Raising a lower bound a few operators at a time: 6 electrons in 8 orbitals of Cr(CO)₂, with one electron added

Cr(CO)₂, linear at the metal. It lies along z. We keep 6 electrons in 8 localized ROHF/def2-SVP orbitals of the triplet, and freeze the other 46. Filled in the mean field: 1 = dyz(Cr), 2 = dxz(Cr). Half filled: 3 = dxy(Cr), 4 = sd(Cr). Empty: 5 = sd′(Cr), 6 = outer dyz(Cr), 7 = outer dxz(Cr), 8 = outer s(Cr). Outer orbitals lie beyond the valence shells.

Let a_p and b_p remove an up and a down electron from orbital p, and E_pq = a_p†a_q + b_p†b_q. Then H = Σ h_pq E_pq + ½ Σ (pq|rs) (E_pq E_rs − δ_qr E_ps) is defined by these rounded integrals, with h_pq = h_qp and (pq|rs) = (qp|rs) = (rs|pq). Any others are set to zero. That can drop small repulsion integrals. With that and the rounding, this H is only a model of the active space. Energies are in millihartree.
h11 = −2927, h22 = −2927, h33 = −3276, h44 = −2356, h55 = −2379, h66 = −1551, h77 = −1551, h88 = −929, h16 = 560, h27 = 560, h45 = 797, h48 = 291, h58 = 78
(11|11) = 562, (11|22) = 524, (11|33) = 602, (11|44) = 421, (11|55) = 491, (11|66) = 441, (11|77) = 416, (11|88) = 209, (22|22) = 562, (22|33) = 602, (22|44) = 421, (22|55) = 491, (22|66) = 416, (22|77) = 441, (22|88) = 209, (33|33) = 771, (33|44) = 471, (33|55) = 543, (33|66) = 464, (33|77) = 464, (33|88) = 214, (44|44) = 369, (44|55) = 395, (44|66) = 352, (44|77) = 352, (44|88) = 193, (55|55) = 475, (55|66) = 395, (55|77) = 395, (55|88) = 203, (66|66) = 383, (66|77) = 356, (66|88) = 197, (77|77) = 383, (77|88) = 197, (88|88) = 149
(12|12) = 19, (13|13) = 23, (14|14) = 9, (15|15) = 12, (16|16) = 86, (17|17) = 8, (18|18) = 4, (23|23) = 23, (24|24) = 9, (25|25) = 12, (26|26) = 8, (27|27) = 86, (28|28) = 4, (34|34) = 21, (35|35) = 20, (36|36) = 9, (37|37) = 9, (38|38) = 3, (45|45) = 95, (46|46) = 11, (47|47) = 11, (48|48) = 12, (56|56) = 8, (57|57) = 8, (58|58) = 15, (67|67) = 14, (68|68) = 6, (78|78) = 6
(11|16) = −123, (11|27) = −113, (11|45) = −157, (11|48) = −58, (11|58) = −45, (22|16) = −113, (22|27) = −123, (22|45) = −157, (22|48) = −58, (22|58) = −45, (33|16) = −152, (33|27) = −152, (33|45) = −191, (33|48) = −68, (33|58) = −44, (44|16) = −67, (44|27) = −67, (44|45) = −105, (44|48) = −47, (44|58) = −30, (55|16) = −109, (55|27) = −109, (55|45) = −150, (55|48) = −51, (55|58) = −44, (66|16) = −66, (66|27) = −67, (66|45) = −96, (66|48) = −47, (66|58) = −39, (77|16) = −67, (77|27) = −66, (77|45) = −96, (77|48) = −47, (77|58) = −39, (88|16) = −10, (88|27) = −10, (88|45) = −19, (88|48) = −14, (88|58) = −15
(12|17) = −5, (12|26) = −5, (12|34) = 10, (12|35) = −7, (12|38) = −2, (12|67) = 13, (13|25) = 6, (13|28) = −3, (13|36) = −9, (13|47) = 7, (13|78) = −5, (14|15) = −5, (14|18) = −3, (14|37) = 4, (14|56) = 7, (14|68) = −2, (15|18) = −3, (15|23) = 6, (15|46) = 8, (15|56) = −4, (15|68) = −3, (16|27) = 69, (16|45) = 73, (16|48) = 10, (16|58) = 3, (17|26) = 8, (17|35) = 5, (17|38) = −2, (18|23) = −3, (18|37) = −2, (18|46) = −3, (18|56) = −3, (18|68) = 3, (23|37) = −9, (23|46) = 7, (23|68) = −5, (24|25) = −5, (24|28) = −3, (24|36) = 4, (24|57) = 7, (24|78) = −2, (25|28) = −3, (25|47) = 8, (25|57) = −4, (25|78) = −3, (26|35) = 5, (26|38) = −2, (27|45) = 73, (27|48) = 10, (27|58) = 3, (28|36) = −2, (28|47) = −3, (28|57) = −3, (28|78) = 3, (34|35) = −13, (34|38) = −5, (34|67) = 9, (35|67) = −3, (36|57) = 3, (37|56) = 3, (38|67) = −2, (45|48) = 18, (45|58) = 7, (46|56) = 2, (46|68) = −7, (47|57) = 2, (47|78) = −7, (48|58) = 8, (56|68) = −4, (57|78) = −4

Here we add one electron, and keep the same orbitals and geometry.

E₀ is the lowest energy of this finite-basis H for 7 electrons with total spin 1/2. ⟨H⟩ is linear in the moments γ_pq = ⟨E_pq⟩ and Γ(pq|rs) = ⟨E_pq E_rs⟩ − δ_qr γ_ps, the spin-free one- and two-electron reduced density matrices (RDMs). As H is real, we can take the state to be real, with γ_pq = γ_qp and Γ(pq|rs) = Γ(rs|pq) = Γ(qp|sr). Minimizing ⟨H⟩ over all values of the moments that meet a chosen set of necessary conditions is a semidefinite program, and gives a lower bound (the variational 2-RDM method, or bootstrap).

Our operators are the excitations E_pq, the triplet excitations M_pq = √6 b_p†a_q, the singlet pairs S_pq = b_q a_p + b_p a_q, the triplet pairs T_pq = √6 a_q a_p, the hole pairs S† and T†, and c_p = √2 a_p and c†. The square roots only clear fractions. Averaging a state over all directions of its spin leaves γ and Γ unchanged, so we always do so, for trial states too. Then γ and Γ determine the averages of our operators' products. Normal ordering gives
⟨S_pq†S_rs⟩ = Γ(pr|qs) + Γ(ps|qr)
⟨T_pq†T_rs⟩ = Γ(pr|qs) − Γ(ps|qr)
For holes, add 2δ_pq w_rs + 2δ_rs w_pq − δ_ps w_rq − δ_rq w_ps to each Γ(pq|rs), where w = δ − γ.

The N-representability conditions that we impose are:
- Sum rules, two for the number of electrons and one for the total spin: Σ γ_pp = 7, Σ_r Γ(pq|rr) = 6γ_pq and Σ Γ(pq|qp) = −12.
- Box bounds: 0 ≤ γ_pp ≤ 2, 0 ≤ Γ(pp|qq) ≤ 4, and any other γ is within ±1 and Γ within ±2.
- ⟨A†A⟩ ≥ 0 for each single operator A above.
- The square O†O has ⟨O†O⟩ ≥ 0 for every real combination O of the operators in a chosen basis, so that their moment matrix ⟨A†B⟩ is positive semidefinite. It has a block for each type of operator, and the constant 1 counts as type E. Complete blocks give the P (S, T), Q (S†, T†) and G (E, M) conditions.

This H is small enough to diagonalize, so we do that first. To make a trial state, we take the main kets of the exact lowest state, and optimize and round their amplitudes. This trial state, which we don't normalize, gives an upper bound. In its kets, pq creates the singlet pair a_p†b_q† + a_q†b_p†, pp creates a_p†b_p†, and a lone p creates a_p†.
ψ = 200|11 22 44 3⟩ + 71|11 22 48 3⟩ + 59|11 22 45 3⟩ + 16|11 22 34 8⟩ + 15|11 22 34 5⟩ − 8|11 44 77 3⟩ − 8|22 44 66 3⟩ − 6|11 22 55 3⟩ + 6|11 27 44 3⟩ + 6|16 22 44 3⟩ − 5|11 27 45 3⟩ − 5|11 27 55 3⟩ − 5|16 22 45 3⟩ − 5|16 22 55 3⟩ − 5|16 27 44 3⟩ − 4|11 27 58 3⟩ − 4|11 44 55 3⟩ − 4|16 22 58 3⟩ − 4|22 44 55 3⟩ − 3|11 22 58 3⟩ − 3|11 22 88 3⟩ − 3|12 33 44 5⟩ + 2|11 23 44 7⟩ − 2|11 45 77 3⟩ − 2|11 48 77 3⟩ + 2|13 22 44 6⟩ − 2|16 27 45 3⟩ − 2|16 27 48 3⟩ − 2|22 45 66 3⟩ − 2|22 48 66 3⟩ − |11 25 47 3⟩ + |11 27 34 5⟩ − |11 27 48 3⟩ − |11 27 88 3⟩ + |12 44 67 3⟩ − |15 22 46 3⟩ + |16 22 34 5⟩ − |16 22 48 3⟩ − |16 22 88 3⟩ + |16 45 77 3⟩ + |27 45 66 3⟩
Its energy is U ≈ −9658.976, and its correlation energy, counted from the determinant of its most occupied natural orbitals, is 44. The orbitals hold 1.99, 1.99, 1.00, 1.73, 0.12, 0.01, 0.01 and 0.16 electrons, each rounded separately. By the gap we mean U minus the lower bound, and by a gain or loss a rise or fall of the lower bound. We also solve with complete blocks beforehand, and use that bound and E₀ to judge our progress and decide when to stop.

We start with these operators in the basis:
Complete blocks: E, M
The bound is then −9683.50.

At each step we look for single operators or small groups that would rule out the current minimizer, and shortlist them, mainly by cheap estimates that use ψ. We try each candidate by solving again, and keep the one that raises the bound most per operator. Those that we show or work through are picked afterwards: the winner, and a sample that favours large gains and violations. Choices are made before rounding, and ties or very near ties are broken arbitrarily. Gains, losses and computed bounds follow from the rounded gaps, so a very small gain or loss shows as zero. Moments, matrix entries, weights and other diagnostics are each rounded from unrounded values, so they can disagree in the last digits, or show as zero when small. Numbers are computed in floating point unless they are called proved. Proved bounds are rounded outwards, and the windows between them come from the printed numbers, as do percentages. By the minimizer we mean the optimal moments, taken near their analytic centre if they aren't unique.

The dual solution is a certificate: it writes ⟨H⟩ as the bound plus nonnegative terms, such as weighted squares. A term's slack is its value in ψ, so the slacks add up to the gap and show where the bound, or ψ, falls short. In a tight certificate, an operator's square can therefore have a large weight only if the operator nearly annihilates ψ. A certificate's split into squares isn't unique, so squares that we quote in different places can come from different splits. If a square averages to −v at the minimizer, forcing it up to zero should raise the bound by about kv²/2, where k is its stiffness. A new operator often gains more than that, since it allows other squares too. One extra solve gives the stiffness of every square: 1/k = gᵀ(∇²Φ)⁻¹g, where g is the gradient of that average with respect to the independent moments, and Φ = −μ Σ log det is the interior-point solver's barrier, summed over the blocks and scalar inequalities, at the central path's point with μ = gap/200.

Step 1. The gap is 24.52. We try 12 candidates, and show 8.
Terms with most slack, taking at most one from each block: the square of E23 − 0.72 E37 + 0.54 E46 + 0.43 E15 + … with weight 28 has 2.3; the square of M35 + 0.55 M67 + 0.55 M76 − 0.31 M43 + … with weight 11 has 1.4.
add | lowest eigenvector of the enlarged matrix | eigenvalue −v | eigenvector's square in ψ | k | kv²/2 | gain
S33, S44, S55 | 0.8 S55 + 0.6 S33 + 0.2 S44 | −0.22 | 0.058 | 34 | 0.82 | 1.12
S33, S55 | 0.8 S55 + 0.6 S33 | −0.14 | 0.009 | 45 | 0.44 | 0.60
S33, S55, S88 | 0.6 S33 + 0.6 S88 + 0.6 S55 | −0.23 | 0.006 | 29 | 0.77 | 0.95
S11†, S22†, S33† | 0.7 S33† + 0.5 S11† + 0.5 S22† | −0.64 | 0.004 | 36 | 7.4 | 5.52
S11†, S33† | 0.7 S11† + 0.7 S33† | −0.46 | 0.004 | 48 | 5.1 | 3.03
S22†, S33† | 0.7 S22† + 0.7 S33† | −0.46 | 0.004 | 48 | 5.1 | 3.03
S22†, S33†, S44† | 0.7 S33† + 0.5 S22† + 0.4 S44† | −0.60 | 0.007 | 23 | 4.1 | 3.69
T17, T26 | 0.7 T17 + 0.7 T26 | −0.023 | 0.0008 | 1300 | 0.34 | 0.92
We keep S11†, S22† and S33†. Since S11† puts an electron into the nearly full dyz(Cr), it nearly annihilates ψ, and its square averages to only 0.0073 there. The new certificate has S11† in the square of S11† + 0.77 S33† − 0.19 S22†, with weight 6.4, and its cross terms with S11† supply 20 of the coefficient 23 of Γ(13|13) in ⟨H⟩.

Step 2. The gap is 19.00. We try 17 candidates, and show 8.
(a) The minimizer has Γ(35|35) = −0.14 (0.00 in ψ; coefficient 20 in ⟨H⟩, counting every term with this moment), Γ(33|33) = 0.01 and Γ(55|55) = 0.02. For O = S33 + S55,
⟨O†O⟩ = 2Γ(33|33) + 2Γ(55|55) + 4Γ(35|35) = 0.02 + 0.04 − 0.56 = −0.50, against 0.014 in ψ.
Adding S33 and S55 would give the enlarged matrix the lowest eigenvalue −0.24, whose eigenvector's square has stiffness 47, which suggests a gain of 1.4. They gain 1.63.
(b) The minimizer has Γ(34|34) = −0.18 (0.00 in ψ; coefficient 21 in ⟨H⟩). For A = S33† and B = S44†,
⟨A†A⟩ = 4 − 4γ33 + 2Γ(33|33) = 0
⟨A†B⟩ = 2Γ(34|34) = −0.37, ⟨B†B⟩ = 4 − 4γ44 + 2Γ(44|44) = 0.02
So O = A + B has ⟨O†O⟩ = −0.72, against 0.021 in ψ.
Adding S44† would give eigenvalue −0.36 and stiffness 16, so we expect 1.0. It gains 0.69.
(c) The minimizer has Γ(11|11) = 1.913 (1.98 in ψ), Γ(22|22) = 1.913 (1.98 in ψ), Γ(15|15) = −0.148 (−0.03 in ψ; coefficient 12 in ⟨H⟩), γ11 = 1.956, γ22 = 1.956, γ55 = 0.14, Γ(12|12) = 0 and Γ(25|25) = −0.148. For O = S11† + S22† + 0.2 S55†,
⟨O†O⟩ = [4 − 4γ11 + 2Γ(11|11)] + [4 − 4γ22 + 2Γ(22|22)] + 0.04[4 − 4γ55 + 2Γ(55|55)] + 4Γ(12|12) + 0.8Γ(15|15) + 0.8Γ(25|25) = 0.002 + 0.002 + 0.139 + 0.000 − 0.118 − 0.118 = −0.093, against 0.11 in ψ.
Adding S55† would give eigenvalue −0.071 and stiffness 420, so we expect 1.1. It gains 1.11.
Gains from other candidates: S33, S55 and S88 → 1.87; S45† → 0.56; S48† → 0.46; S77† → 0.32; T17 and T26 → 0.88.
We keep S55†, which puts a singlet pair into sd′(Cr).

Step 3. The gap is 17.89. We try 16 candidates, and show 7.
Slack in each block or other part of the certificate, leaving out any that rounds to zero: single operators 0.3, E 9.2, M 7.5, S† 0.9.
Terms with most slack: the square of E88 + 0.9 E16 + 0.9 E27 − 2.25 + … with weight 166 has 1.9; the square of M17 + M26 − M67 − M76 + … with weight 4.1 has 1.1.
(a) The minimizer has Γ(34|34) = −0.14 (0.00 in ψ; coefficient 21 in ⟨H⟩), γ33 = 1.00, γ44 = 1.72, Γ(33|33) = 0.01 and Γ(44|44) = 1.46. For O = S33† + S44†,
⟨O†O⟩ = [4 − 4γ33 + 2Γ(33|33)] + [4 − 4γ44 + 2Γ(44|44)] + 4Γ(34|34) = 0.02 + 0.04 − 0.56 = −0.50, against 0.021 in ψ.
Adding S44† would give eigenvalue −0.31 and stiffness 13, so we expect 0.62. It gains 0.66.
(b) The minimizer has Γ(35|35) = −0.11 (0.00 in ψ; coefficient 20 in ⟨H⟩), Γ(45|45) = −0.16 and Γ(55|55) = 0.01. For O = S33 + S55 + 0.2 S44,
⟨O†O⟩ = 2Γ(33|33) + 2Γ(55|55) + 0.08Γ(44|44) + 4Γ(35|35) + 0.8Γ(34|34) + 0.8Γ(45|45) = 0.02 + 0.02 + 0.12 − 0.44 − 0.11 − 0.13 = −0.52, against 0.093 in ψ.
Adding S33, S44 and S55 would give eigenvalue −0.27 and stiffness 33, so we expect 1.2. They gain 1.41.
Gains from other candidates: S33 and S55 → 1.01; S48† → 0.32; S66† → 0.32; S88† → 0.59; T17 and T26 → 0.95.
We keep S44†, which puts a singlet pair into sd(Cr).

Step 4. The gap is 17.23. We try 14 candidates, and show 8.
(a) The minimizer has Γ(11|11) = 1.93 (1.98 in ψ). For A = S11†, B = S66† and C = S88†,
⟨A†A⟩ = 4 − 4γ11 + 2Γ(11|11) = 0.017
⟨A†B⟩ = 2Γ(16|16) = −0.218, ⟨B†B⟩ = 4 − 4γ66 + 2Γ(66|66) = 3.94
⟨A†C⟩ = 2Γ(18|18) = −0.208, ⟨B†C⟩ = 2Γ(68|68) = −0.02, ⟨C†C⟩ = 4 − 4γ88 + 2Γ(88|88) = 3.27
So O = A + 0.06B + 0.06C has ⟨O†O⟩ = −0.0083, against 0.016 in ψ.
Adding S66† and S88† would give eigenvalue −0.085 and stiffness 240, so we expect 0.87. They gain 1.04, and separately they gain 0.47 and 0.57.
(b) The minimizer has Γ(11|11) = 1.93 (1.98 in ψ) and Γ(18|18) = −0.10 (0.00 in ψ; coefficient 4 in ⟨H⟩). For A = S11†, B = S44†, C = S55† and D = S88†,
⟨A†A⟩ = 4 − 4γ11 + 2Γ(11|11) = 0.017
⟨A†B⟩ = 2Γ(14|14) = 0.018, ⟨B†B⟩ = 4 − 4γ44 + 2Γ(44|44) = 0.030
⟨A†C⟩ = 2Γ(15|15) = −0.24, ⟨B†C⟩ = 2Γ(45|45) = −0.29, ⟨C†C⟩ = 4 − 4γ55 + 2Γ(55|55) = 3.47
⟨A†D⟩ = 2Γ(18|18) = −0.21, ⟨B†D⟩ = 2Γ(48|48) = −0.22, ⟨C†D⟩ = 2Γ(58|58) = −0.01, ⟨D†D⟩ = 4 − 4γ88 + 2Γ(88|88) = 3.27
So O = A + 0.9B + 0.1C + 0.1D has ⟨O†O⟩ = −0.041, against 0.060 in ψ.
Adding S88† would give eigenvalue −0.050 and stiffness 310, so we expect 0.39. It gains 0.57.
Gains from other candidates: S33, S55 and S88 → 0.96; S33 and S88 → 0.52; S45† → 0.09; S66† → 0.47; S66†, S77† and S88† → 1.55; S77† and S88† → 1.04.
We keep S88†, which puts a singlet pair into outer s(Cr).

Step 5. The gap is 16.66. We try 31 candidates, and show 10.
(a) The minimizer has Γ(11|11) = 1.94 (1.98 in ψ). For A = S11†, B = S55†, C = S66† and D = S77†,
⟨A†A⟩ = 4 − 4γ11 + 2Γ(11|11) = 0.019
⟨A†B⟩ = 2Γ(15|15) = −0.228, ⟨B†B⟩ = 4 − 4γ55 + 2Γ(55|55) = 3.48
⟨A†C⟩ = 2Γ(16|16) = −0.22, ⟨B†C⟩ = 2Γ(56|56) = −0.01, ⟨C†C⟩ = 4 − 4γ66 + 2Γ(66|66) = 3.94
⟨A†D⟩ = 2Γ(17|17) = −0.18, ⟨B†D⟩ = 2Γ(57|57) = −0.01, ⟨C†D⟩ = 2Γ(67|67) = 0.00, ⟨D†D⟩ = 4 − 4γ77 + 2Γ(77|77) = 3.94
So O = A + 0.07B + 0.06C + 0.05D has ⟨O†O⟩ = −0.016, against 0.023 in ψ.
Adding S66† and S77† would give eigenvalue −0.070 and stiffness 370, so we expect 0.91. They gain 0.98, and separately they gain 0.47 and 0.47.
(b) The minimizer has Γ(35|35) = −0.08 (0.00 in ψ; coefficient 20 in ⟨H⟩), Γ(33|33) = 0.02 and Γ(55|55) = 0.01. For O = S33 + S55,
⟨O†O⟩ = 2Γ(33|33) + 2Γ(55|55) + 4Γ(35|35) = 0.04 + 0.02 − 0.32 = −0.26, against 0.014 in ψ.
Adding S33 and S55 would give eigenvalue −0.14 and stiffness 47, so we expect 0.46. They gain 0.60.
Gains from other candidates: S33, S55 and S77 → 0.87; S33, S55 and S88 → 0.65; S33 and S66 → 0.26; S48 and S77 → 0.04; S16† → 0.01; S58†, S66† and S77† → 1.20; S77† → 0.47; T17 and T26 → 1.04.
We keep T17 and T26. Since T17 takes an electron from the nearly empty outer dxz(Cr), it nearly annihilates ψ, and its square averages to only 0.030 there. The new certificate has T17 in the square of T17 + T26, with weight 66.

Step 6. The gap is 15.62. We try 14 candidates, and show 6.
add | eigenvector | −v | in ψ | k | kv²/2 | gain
S33, S55 | 0.7 S55 + 0.7 S33 | −0.15 | 0.007 | 50 | 0.56 | 0.70
S33, S55, S66 | 0.7 S33 + 0.5 S55 + 0.5 S66 | −0.21 | 0.007 | 48 | 1.1 | 1.12
S45† | 0.6 S11† + 0.6 S22† + 0.5 S44† − 0.2 S45† + … | −0.0082 | 0.057 | 660 | 0.02 | 0.09
S58†, S66†, S77† | 0.6 S44† + 0.5 S33† + 0.4 S11† + 0.4 S22† + … | −0.077 | 0.10 | 360 | 1.1 | 1.33
S66†, S77† | 0.6 S44† + 0.4 S11† + 0.4 S22† + 0.4 S33† + … | −0.065 | 0.10 | 420 | 0.89 | 1.10
S77† | 0.7 S22† + 0.6 S44† + 0.4 S33† + 0.1 S77† + … | −0.036 | 0.071 | 590 | 0.38 | 0.52
We keep S66† and S77†.

Step 7. The gap is 14.52. We try 31 candidates, and show 5.
Gains from some candidates: S33 and S55 → 0.66; S33, S55 and S77 → 0.87; S33, S55 and S88 → 0.73; S45† and S58† → 0.31; S58† → 0.23.
A larger group can help where its members can't. So when progress is slow, we may also add many of a block's operators at once, and repeatedly drop those that the certificate needs least. Of the groups along the way that are small enough for one step (never over 14) and keep over 15% of the gain that the pruning starts with, we take the one that gains most per operator. Blocks that are hardly violated or lack fewer than four operators are left out. A dash means that the operators added gain too little to be worth pruning, or that pruning left no such group.
block | lowest eigenvalue if complete | missing operators | gain from all | group left by pruning | its gain | per operator
S | −0.33 | 36 | 3.95 | S11, S22, S33, S44, S48, S55, S66, S77 | 3.13 | 0.39
S† | −0.056 | 28 | 0.83 | S48†, S58† | 0.36 | 0.18
T | −0.020 | 26 | 1.93 | T15, T16, T18, T25, T27, T28, T45, T46, T47, T48 | 1.82 | 0.18
We keep S11, S22, S33, S44, S48, S55, S66 and S77.

Step 8. The gap is 11.39. We try 34 candidates, and show 9.
(a) The minimizer has γ33 = 1.007 (1.000 in ψ). For A = S33†, B = S58† and C = S88†,
⟨A†A⟩ = 4 − 4γ33 + 2Γ(33|33) = 0.00015
⟨A†B⟩ = 2Γ(35|38) = −0.031, ⟨B†B⟩ = 2 − γ55 − γ88 + Γ(55|88) + Γ(58|85) = 1.73
⟨A†C⟩ = 2Γ(38|38) = −0.021, ⟨B†C⟩ = −2γ58 + 2Γ(58|88) = −0.26, ⟨C†C⟩ = 4 − 4γ88 + 2Γ(88|88) = 3.32
So O = A + 0.02B + 0.01C has ⟨O†O⟩ = −0.00059, against 0.00093 in ψ.
Adding S58† would give eigenvalue −0.0072 and stiffness 690, so we expect 0.02. It gains 0.05.
(b) The minimizer has Γ(12|67) = −0.005 (0.000 in ψ; coefficient 26 in ⟨H⟩). For A = T16 and B = T27,
⟨A†A⟩ = Γ(11|66) − Γ(16|61) = 0
⟨A†B⟩ = Γ(12|67) − Γ(17|62) = −0.0054, ⟨B†B⟩ = Γ(22|77) − Γ(27|72) = 0
So O = A + B has ⟨O†O⟩ = −0.011, against 0.0009 in ψ.
Adding T16 and T27 would give eigenvalue −0.0054 and stiffness 17000, so we expect 0.25. They gain 0.67, though neither helps alone.
(c) The minimizer has Γ(12|67) = −0.005 (0.000 in ψ; coefficient 26 in ⟨H⟩) and Γ(14|65) = −0.010 (−0.001 in ψ; coefficient 14 in ⟨H⟩). For A = T16, B = T27 and C = T45,
⟨A†A⟩ = Γ(11|66) − Γ(16|61) = 0
⟨A†B⟩ = Γ(12|67) − Γ(17|62) = −0.005, ⟨B†B⟩ = Γ(22|77) − Γ(27|72) = 0
⟨A†C⟩ = Γ(14|65) − Γ(15|64) = −0.009, ⟨B†C⟩ = Γ(24|75) − Γ(25|74) = −0.009, ⟨C†C⟩ = Γ(44|55) − Γ(45|54) = 0.023
So O = A + B + 0.6C has ⟨O†O⟩ = −0.023, against 0.0060 in ψ.
Adding T16, T27 and T45 would give eigenvalue −0.011 and stiffness 1800, so we expect 0.11. They gain 0.92, though none of them helps alone.
Gains from other candidates: S34, S35 and S67 → 0.12; S58 → 0.06; S88 → 0.09; S12†, S34† and S67† → 0.05; S45† → 0.04; S48† → 0.03.
We keep T16 and T27. The new certificate has T16 in the square of T16 + 0.83 T27, with weight 106.

With 20 operators added, the bound is −9669.70 and the gap is 10.72. We stop here to keep the program small.

To judge what completing one block would gain, we can add up kv²/2 over the negative eigenvectors that it would have at the last minimizer:
block | lowest eigenvalue | Σ kv²/2 | gain
S | −0.028 | 0.19 | 0.72
S† | −0.022 | 0.13 | 0.53
T | −0.014 | 0.45 | 1.55
T† | 0.0020 | 0 | 0.00
Completing every block, which gives all of P, Q and G, would leave a gap of 8.12. Adding the T1 and T2 conditions as well, ⟨O†O + OO†⟩ ≥ 0 for every cubic O, would leave 3.27.

To see which of the first 7 choices still matter, we take each out of the final basis in turn:
operators | gain when added | loss if removed now
S11†, S22†, S33† | 5.52 | 5.42
S55† | 1.11 | 0.35
S44† | 0.66 | 0.40
S88† | 0.57 | 0.32
T17, T26 | 1.04 | 1.98
S66†, S77† | 1.10 | 0.39
S11, S22, S33, S44, S48, S55, S66, S77 | 3.13 | 3.32

A cheaper search takes the candidate with the highest score per operator at each step, without trying the others. Let −v be the lowest eigenvalue that the candidate's block would have at the minimizer, and s the average in ψ of that eigenvector's square. To offset the factors √6, we divide the violations in blocks M, T and T† by 3 before comparing them. From the same start, each score picks up to 18 operators, and stops sooner if it finds no candidate that fits. These are its picks, and the gap after each:
By the violation v: S11† and S33† → 21.49; S22† → 19.00; S44† → 18.31; S33 and S55 → 16.98; S66 → 16.73; S77 → 16.45; S88 → 16.30; S55† → 15.76; S44 → 15.34; S11 and S22 → 14.25; S48 → 13.15; S48† → 13.03; S66† → 12.89; S58 → 12.74; S77† → 12.61.
By the relative violation v/(v + s): S33 and S88 → 24.01; S66 → 23.85; S77 → 23.68; S55 → 23.27; S48 → 22.90; S45 → 22.57; S44 → 21.72; S58 → 21.56; S11 → 19.54; S22† and S33† → 16.61; S11† → 14.55; S44† → 14.44; S45† → 14.09; T16 and T27 → 13.92; T48 → 13.80.
By their product v²/(v + s): S11† and S33† → 21.49; S22† → 19.00; S44† → 18.31; S33 and S55 → 16.98; S66 → 16.73; S77 → 16.45; S88 → 16.30; S55† → 15.76; S44 → 15.34; S11 and S22 → 14.25; S48 → 13.15; S66† and S77† → 12.89; S58 → 12.78; S48† → 12.61.
The search above, which also added many operators at once and pruned them, left 11.39 after 18 operators.

The sum-of-squares certificate for the conditions that we chose, rounded to rational numbers and verified in exact arithmetic, proves E₀ ≥ −9669.70. These are some of its main squares:
weight | operator | slack
284 | E27 + 0.65 E16 + 0.41 E88 − 1.06 + … | 0.9
180 | E88 + 0.58 E45 + 0.56 E44 − 2.81 + … | 0.7
36 | E45 − 0.6 E55 + 0.53 E58 + 1.89 + … | 0.1
21 | M55 − 0.59 M58 + 0.29 M85 + 0.22 M44 + … | 0.4
19 | S55 − 0.81 S48 + 0.4 S66 + 0.4 S77 + … | 0.5
12 | M45 + 0.58 M58 + 0.47 M88 − 0.27 M54 + … | 0.3
The operator E55 − 0.9 E58 takes an electron from the combination of orbitals φ5 − 0.9φ8 (where φ_p is orbital p), which holds only 0.004 electrons. So its square averages to only 0.0092 in ψ, against 0.12 for E55 alone.
The operator M55 − 0.9 M58 takes an electron from the combination of orbitals φ5 − 0.9φ8, which holds only 0.004 electrons. So its square averages to only 0.017 in ψ, against 0.33 for M55 alone.
To see why M58 and M54 go together, note that M58|11 22 48 3⟩ = M54|11 22 44 3⟩. These kets have amplitudes 71 and 200 in ψ, so they cancel in M58 − 0.35 M54. Its square averages to 0.10 in ψ, against 0.46 for M58 alone.

With the trial state, we have proved −9669.70 ≤ E₀ ≤ −9658.97, a window of 10.73, or 24% of ψ's correlation energy. Our earlier diagonalization gave E₀ ≈ −9660.98, so the lower bound is off by 8.72 and the upper by 2.01.